Sturmian bounds for H₁₄¹³⁺ as a heptagonal antiprism

Nuclei 1–7 (charge 1) are at height z = 1, 2.3 from the z axis, at azimuths 0°, 360/7°, …, 2160/7°; nuclei 8–14 (charge 1) are at height z = −1, 2.3 from the z axis, at azimuths 180/7°, 540/7°, …, 2340/7°. They are held fixed. An electron in ℝ³, at distances r₁, …, r₁₄ from them, has H = −½Δ − 1/r₁ − … − 1/r₁₄ in atomic units. We enclose its ground energy E.

Bounds are rounded outwards (lower ones down, upper ones up). Gaps come from the printed bounds.

The point group D₇d makes all 14 sites equivalent. The table gives the distances Rᵢⱼ, the potential of the other charges Zⱼ, and ⟨H⟩ (rounded up) in each nucleus's own 1s orbital. Distances, overlaps and matrices are shown rounded, but used unrounded.
site | to 1–14 | Σ Zⱼ/Rᵢⱼ | 1s energy
1 | 1.996 (×2), 2.25 (×2), 3.50 (×2), 3.60 (×2), 4.48 (×2), 4.60 (×2), 5.02 | 4.10 | −4.50
Site 1 gives E ≤ −4.50, and merging all 14 units of charge gives E ≥ −98.

In the inner product of −½Δ + k²/2, k/rᵢ = Σₙ Pᵢₙ/n, where Pᵢₙ projects on the n² Sturmians of shell n about site i (hydrogen orbitals, all with exponent k). So H ≥ −k²/2 exactly when K = Σ ZᵢPᵢₙ/n is at most k (Birman–Schwinger). Past shell N, replacing 1/n by 1/(N+1) raises K and gives a lower bound on E, while replacing it by 0 gives an upper bound. As Σₙ Pᵢₙ = 1, either leaves a finite matrix.

For N = 1, K ≤ 7 + ½Σ ZᵢPᵢ₁, and that sum's nonzero eigenvalues are those of Mᵢⱼ = S(Rᵢⱼ)Zⱼ, with the overlap S(R) = (1+kR)e^(−kR). For a positive v, the top one lies between the least and greatest (Mv)ᵢ/vᵢ (Collatz–Wielandt). At k = 7.6, S(1.996) = 4.2×10⁻⁶ and the rest are under 0.0005. Each row sums to 1 + 2×4.2×10⁻⁶ + …, which unrounded is at most 1.001. So K ≤ 7 + 1.001/2 ≤ 7.6, and E ≥ −28.88.
For the upper bound, K ≥ Σ ZᵢPᵢ₁. At k = 1.63, S(1.996) = 0.164, S(2.25) = 0.120, S(3.50) = 0.022, S(3.60) = 0.020, S(4.48) = 0.0056, S(4.60) = 0.0047 and S(5.02) = 0.0026. Each row sums to 1 + 2×0.164 + 2×0.120 + 2×0.022 + 2×0.020 + 2×0.0056 + 2×0.0047 + 0.0026, which unrounded is at least 1.675. So K reaches 1.675 ≥ 1.63, and E ≤ −1.32845.

More shells, with k tuned, give these bounds in interval arithmetic. Only functions invariant under D₇d are needed, as the ground state is positive.
N | functions | tail 14/(N+1) | lower | upper | gap/(−E) | time
1 | 1 | 7 | −28.2 | −1.3 | 509% | 10 ms
2 | 4 | 14/3 | −14.3 | −2.1 | 231% | 10 ms
3 | 10 | 7/2 | −9.06 | −2.88 | 117% | 10 ms
4 | 20 | 14/5 | −6.72 | −3.62 | 59% | 20 ms
6 | 56 | 2 | −5.45 | −4.79 | 12% | 20 ms
8 | 120 | 14/9 | −5.31 | −5.19 | 2.3% | 30 ms
12 | 364 | 14/13 | −5.291 | −5.277 | 0.26% | 0.2 s
16 | 816 | 14/17 | −5.2874 | −5.2825 | 0.093% | 0.9 s
20 | 1540 | 2/3 | −5.2866 | −5.2845 | 0.040% | 3.8 s
From N = 12 to 20 the gap falls like N^−3.7. The upper bound passes site 1's −4.50 by N = 6. An uncertified Ritz calculation in 638 Gaussians gives −5.2857.

A cut only misprices the weight beyond it. Here, uncertified, are the N = 20 trial state's weights ⟨Pᵢₙ⟩ in percent, the Gaussians' ⟨1/rᵢ⟩ = −∂E/∂Zᵢ, and the same derivative of the N = 2 lower bound.
site | n=1 | 2 | 3 | 4 | 5 | 6 | 7 | n>7 | ⟨1/rᵢ⟩ | at N=2
1 | 2.1 | 5.6 | 11.5 | 17.2 | 18.8 | 16.8 | 13.9 | 14.1 | 0.407 | 2.03
So ⟨−½Δ⟩ ≈ −5.286 + 14×0.407 ≈ 0.41.

Multiplying every length by t, at N = 16, with the nuclear repulsion U ≥ 28.70/t:
t | E | gap/(−E) | E + U at least
0.25 | [−17.8617, −17.8593] | 0.013% | 96.9
0.5 | [−9.8977, −9.8948] | 0.029% | 47.5
0.75 | [−6.8810, −6.8772] | 0.055% | 31.3
1 | [−5.2874, −5.2825] | 0.093% | 23.4
1.25 | [−4.3014, −4.2945] | 0.16% | 18.6
1.5 | [−3.6317, −3.6218] | 0.27% | 15.5
2 | [−2.786, −2.763] | 0.83% | 11.5
E rises with t (Lieb–Simon), so each row's lower bound holds out to the next, starting from −98 at t = 0. That keeps E + U above hydrogen's −0.5 for all t ≤ 2.